Ising triangular-lattice fragment of five spins with a uniform cavity mode

With Pauli matrices X, Y, Z, and no cut-off on the quanta, whose energy is the unit,
H = h + a†a + gV(a + a†), g = 0.4,
h = 0.25(X₁ + X₂ + X₃ + X₄ + X₅) + Z₁Z₂ + Z₁Z₃ + Z₂Z₃ + Z₂Z₄ + Z₂Z₅ + Z₃Z₄ + Z₄Z₅,
V = X₁ + X₂ + X₃ + X₄ + X₅.
Enclose the lowest energy E.

Bounds are rounded outwards (lower ones down, upper ones up). Gaps come from the printed numbers.

h has the lowest level −3.508. With |A|² = A†A, dropping |a + gV|² leaves h − 0.16V² ≥ −6.284, where
V² = 5 + 2(X₁X₂ + X₁X₃ + X₁X₄ + X₁X₅ + X₂X₃ + X₂X₄ + X₂X₅ + X₃X₄ + X₃X₅ + X₄X₅).
The bound ignores the commutators
C = [h, V] = 2i(Y₁Z₂ + Z₁Y₂ + Y₁Z₃ + Z₁Y₃ + Y₂Z₃ + Z₂Y₃ + Y₂Z₄ + Z₂Y₄ + Y₂Z₅ + Z₂Y₅ + Y₃Z₄ + Z₃Y₄ + Y₄Z₅ + Z₄Y₅),
D = [V, C] = 8(Y₁Y₂ − Z₁Z₂ + Y₁Y₃ − Z₁Z₃ + Y₂Y₃ − Z₂Z₃ + Y₂Y₄ − Z₂Z₄ + Y₂Y₅ − Z₂Z₅ + Y₃Y₄ − Z₃Z₄ + Y₄Y₅ − Z₄Z₅),
C†C = 56 + 8(X₁X₂ + Y₁Y₂ + Z₁Z₂ + X₁X₃ + Y₁Y₃ + Z₁Z₃ + Y₁Y₅ + Z₁Z₅ + X₂X₃ + X₂X₄ + X₂X₅ + Y₂Y₅ + Z₂Z₅ + X₃X₄ + Y₃Y₄ + Z₃Z₄ + X₄X₅ + Y₄Y₅ + Z₄Z₅) + 16(Y₁Y₄ + Z₁Z₄ + Y₂Y₃ + Z₂Z₃ + Y₂Y₄ + Z₂Z₄ + Y₃Y₅ + Z₃Z₅) + 8(Y₁Y₂Z₃Z₄ + Y₁Z₂Y₃Z₄ + Z₁Y₂Z₃Y₄ + Z₁Z₂Y₃Y₄ + Y₁Y₂Z₃Z₅ + Y₁Z₂Z₃Y₅ + Z₁Y₂Y₃Z₅ + Z₁Z₂Y₃Y₅ + Y₁Z₂Y₄Z₅ + Y₁Z₂Z₄Y₅ + Z₁Y₂Y₄Z₅ + Z₁Y₂Z₄Y₅ + Y₁Z₃Y₄Z₅ + Y₁Z₃Z₄Y₅ + Z₁Y₃Y₄Z₅ + Z₁Y₃Z₄Y₅ + Y₂Y₃Z₄Z₅ + Y₂Z₃Z₄Y₅ + Z₂Y₃Y₄Z₅ + Z₂Z₃Y₄Y₅) + 16(Y₁Z₂Z₃Y₄ + Z₁Y₂Y₃Z₄ + Y₂Z₃Y₄Z₅ + Z₂Y₃Z₄Y₅).

Eigenstates have ⟨[H, Va]⟩ = ⟨(C − V)a − gV²⟩ = 0. Adding cg times this and its adjoint turns the square into |a + g(1 − c)V − gcC|², and leaves h − g²[(1 + c²)V² − c(1 − c)D + c²C†C]. Its lowest level, a lower bound on E for any c, is at least −6.163 at c = 0.03, −6.111 at 0.05, −6.086 at 0.1, −6.219 at 0.15 and −6.525 at 0.2 (near the best of eleven values tried, 20 ms in all). For c = 0.1 the operator is
h − 0.1616V² + 0.0144D − 0.0016C†C.

The adiabatic bound works with the coordinate q = (a + a†)/2 instead. The zero-point energy of an oscillator of frequency κ gives a†a ≥ (1 − κ²)q² − (1 − κ)/2, and what is left can be minimized at each q. The lowest level of h + 0.8qV is concave in q, so it lies above its chords, and its slope is at most 4 in size. At q = −2.4, −2, …, 2.4 it is at least −9.133, −7.67, −6.268, −4.975, −3.887, −3.122, −3.509, −4.466, −5.684, −7.047, −8.487, −9.973, −11.487. With κ = 0.05 the worst piece is −2.543 − 3.715q + 0.9975q² − 0.475, at q ≈ 1.862, so E ≥ −6.477. A finer and wider grid gives −6.473 at κ = 0.05, and a coherent state at q = 1.9 gives E ≤ −5.987.

Ritz gives −4.350 with 1 quantum, −4.928 with 2, −5.588 with 4, −5.980 with 8 and −6.0143222 with 16. From below, E ≥ x if every 32×32 pivot Fₙ = h + n − x − (n + 1)g²VFₙ₊₁⁻¹V is positive, where a completed square shows Fₙ ≥ n/2 for large n. With that and Ritz at 33 quanta, E is in [−6.0143255, −6.0143254] (90 ms). Relative to the shift from h's level (≈ 2.51) the gaps are 11% (square), 2.9% (commutator) and 18% (adiabatic).

uncertified means | h | V² | D | C†C
lowest level at c = 0 | −2.89 | 21.24 | 30.63 | 98.24
at c = 0.1 | −2.62 | 22.57 | 24.34 | 106.92
Ritz state, with ⟨a†a⟩ ≈ 3.4 | −2.55 | 22.78 | 23.58 | 109.24

As g varies, with the lower bounds on the left:
g | square | commutator (c) | adiabatic (κ) | E | coherent state
0.1 | −3.626 | −3.598 (0.15) | −3.796 (0.7) | [−3.586, −3.585] | −3.573
0.2 | −4.036 | −3.933 (0.15) | −4.229 (0.4) | [−3.884, −3.883] | −3.839
0.3 | −4.881 | −4.699 (0.1) | −5.041 (0.15) | [−4.624, −4.623] | −4.577
0.4 | −6.284 | −6.086 (0.1) | −6.473 (0.05) | [−6.015, −6.014] | −5.987
0.6 | −10.848 | −10.687 (0.05) | −11.143 (0.05) | [−10.654, −10.653] | −10.642
0.8 | −17.627 | −17.514 (0.03) | −17.992 (0) | [−17.495, −17.494] | −17.490